Bounds on the spin states of ions of spin 1/2 and 1 joined by two ligands at 100°

The cluster has seven orbitals and 11 electrons, with model parameters in eV:
- ion A: orbital d₁ at ε = 0; U = 4
- ligands L and M: orbitals x and y at ε = −8; U = 4, J = 0.8
- ion B: orbitals d₁ and d₂ at ε = −2.8; U = 4, J = 0.6
Each atom has Σ εᵢnᵢ + U Σ nᵢ↑nᵢ↓, plus Kanamori's (U − 5J/2)nᵢnⱼ − 2J Sᵢ·Sⱼ + J(c†ᵢ↑c†ᵢ↓cⱼ↓cⱼ↑ + h.c.) for each pair of its orbitals. The hopping −t Σσ (c†ᵢσ cⱼσ + h.c.) has t = 0.46 for A(d₁)–L(x) and A(d₁)–M(x); t = −0.46 for B(d₁)–L(x) and B(d₁)–M(x); t = 0.39 for A(d₁)–L(y), B(d₁)–L(y), A(d₁)–M(y) and B(d₁)–M(y).

E(S) is this finite model's lowest energy with total spin S, measured from −35.4 eV, the rounded minimum without hopping. Which spin is lowest, and how much of the Hilbert space does a proof need?

Bounds are rounded outwards (lower ones down, upper ones up, after a tiny safety margin that can shift even round values). Differences and percentages come from the printed numbers.

Write n(s) for an atom with n electrons and spin s. The atomic multiplets used below are
- A: 0(0) at 0; 1(1/2) at 0; 2(0) at 4
- L and M: 2(1) at −14.4; 2(0) at −12.8 and −11.2; 3(1/2) at −16; 4(0) at −16
- B: 1(1/2) at −2.8; 2(1) at −3.4; 2(0) at −2.2; 3(1/2) at 0.6

Sort the states of spin S into classes by the multiplet on each atom, merging classes that differ by a symmetry of the bond pattern. If a state's parts have lengths xₖ, then ⟨H⟩ ≥ Σ fₖxₖ² − 2Σ τₖₗxₖxₗ, where fₖ is class k's atomic energy and τₖₗ, for l < k, is the norm of the hopping between two classes. So this comparison matrix's lowest eigenvalue bounds E(S) from below. H also conserves the parity of the electron count in each of {A(d₁), L(x), L(y), M(x), M(y), B(d₁)} and B(d₂), so each parity sector can have its own matrix, and E(S) is at least the least of their bounds. Numerically a lowest state lies in (even, odd) for S = 1/2 and 3/2. There the matrix has 11 classes for S = 1/2 and five classes for S = 3/2.

class | A L M B | f | τ to earlier rows, S = 1/2 | τ to earlier rows, S = 3/2 | x² at the bound, S = 1/2 | true weight
1 | 1(1/2) 4(0) 4(0) 2(1) | 0 | – | – | 0.864 | 0.923
2 | 1(1/2) 4(0) 4(0) 2(0) | 1.2 | – | no such state | 0.022 | <10⁻⁵
3 | 0(0) 4(0) 4(0) 3(1/2) | 4 | – | no such state | 0.005 | 0.00007
4 | 1(1/2) 4(0) 3(1/2) 3(1/2) | 4 | 0.853 to 1, 0.853 to 2, 1.21 to 3 | 0.853 to 1 | 0.060 | 0.038
5 | 2(0) 4(0) 3(1/2) 2(1) | 4 | 0.853 to 1 | 0.853 to 1 | 0.042 | 0.038
6 | 2(0) 4(0) 4(0) 1(1/2) | 4.6 | 1.04 to 5 | no such state | 0.002 | 0.00006
7 | 2(0) 4(0) 3(1/2) 2(0) | 5.2 | 0.853 to 2, 0.603 to 6 | no such state | 0.002 | <10⁻⁵
8 | 2(0) 3(1/2) 3(1/2) 3(1/2) | 8 | 0.853 to 4, 0.739 to 5, 0.739 to 7 | 0.853 to 4, 0.853 to 5 | 0.002 | 0.0008
9 | 2(0) 4(0) 2(1) 3(1/2) | 9.6 | 0.603 to 4, 0.302 to 5, 0.522 to 7 | 0.603 to 4, 0.603 to 5 | 0.0005 | 0.0001
10 | 2(0) 4(0) 2(0) 3(1/2) | 11.2 | 0.603 to 4, 0.522 to 5, 0.302 to 7 | no such state | 0.0005 | 0.0003
11 | 2(0) 4(0) 2(0) 3(1/2) | 12.8 | 0.603 to 4, 0.522 to 5, 0.302 to 7 | no such state | 0.0004 | <10⁻⁵

With their entries unrounded, the matrices' lowest eigenvalues are at least −0.41299 and −0.35423. Next, keep all states below a cut in f. Alone they give an upper bound. Keeping their coupling to the rest, whose own block is replaced by floors from its comparison matrix, gives a lower bound. For S = 1/2 the cuts keep 1, 4, 36, 60 and 96 of 112 states. The last row is a verified diagonalization, and the others took 0.2 s in all.

method | E(1/2) | E(3/2)
classes by charge alone | ≥ −0.57016 | ≥ −0.35853
classes by multiplet | ≥ −0.44613 | ≥ −0.35853
classes by multiplet and parity | ≥ −0.41299 | ≥ −0.35423
cut at 1 eV | [−0.413, 0.001] | [−0.355, 0.001]
cut at 3 eV | [−0.413, 0.001] | [−0.355, 0.001]
cut at 6 eV | [−0.34756, −0.33604] | [−0.34713, −0.33555]
cut at 10 eV | [−0.34756, −0.34388] | [−0.34713, −0.34712]
cut at 16 eV | [−0.34756, −0.34755] | [−0.34713, −0.34712]
all states | [−0.347560, −0.347559] | [−0.347126, −0.347125]

For S = 1/2 the multiplet bound in the sector shown misses the last row's upper end by 0.065431 eV, or 19% of |E(1/2)|, which measures the gain from hopping. Making the true state's couplings between classes all negative changes nothing, so the slack comes from its parts not attaining the norms and floors. The ground state is a doublet, and the quartet is 0.433 to 0.435 meV higher. Given its upper bound, the rows down to the cut at 6 eV already exclude the other spin shown.

With every hopping scaled, the bound by multiplet and parity and a numerical eigenvector give these brackets.

factor | E(1/2) | E(3/2) | width/|E(1/2)|
0.25 | [−0.02293, −0.02266] | [−0.02270, −0.02266] | 1.2%
0.5 | [−0.0941, −0.0898] | [−0.09033, −0.08981] | 4.8%
1.5 | [−1.029, −0.744] | [−0.772, −0.742] | 38%
2 | [−1.919, −1.250] | [−1.316, −1.244] | 54%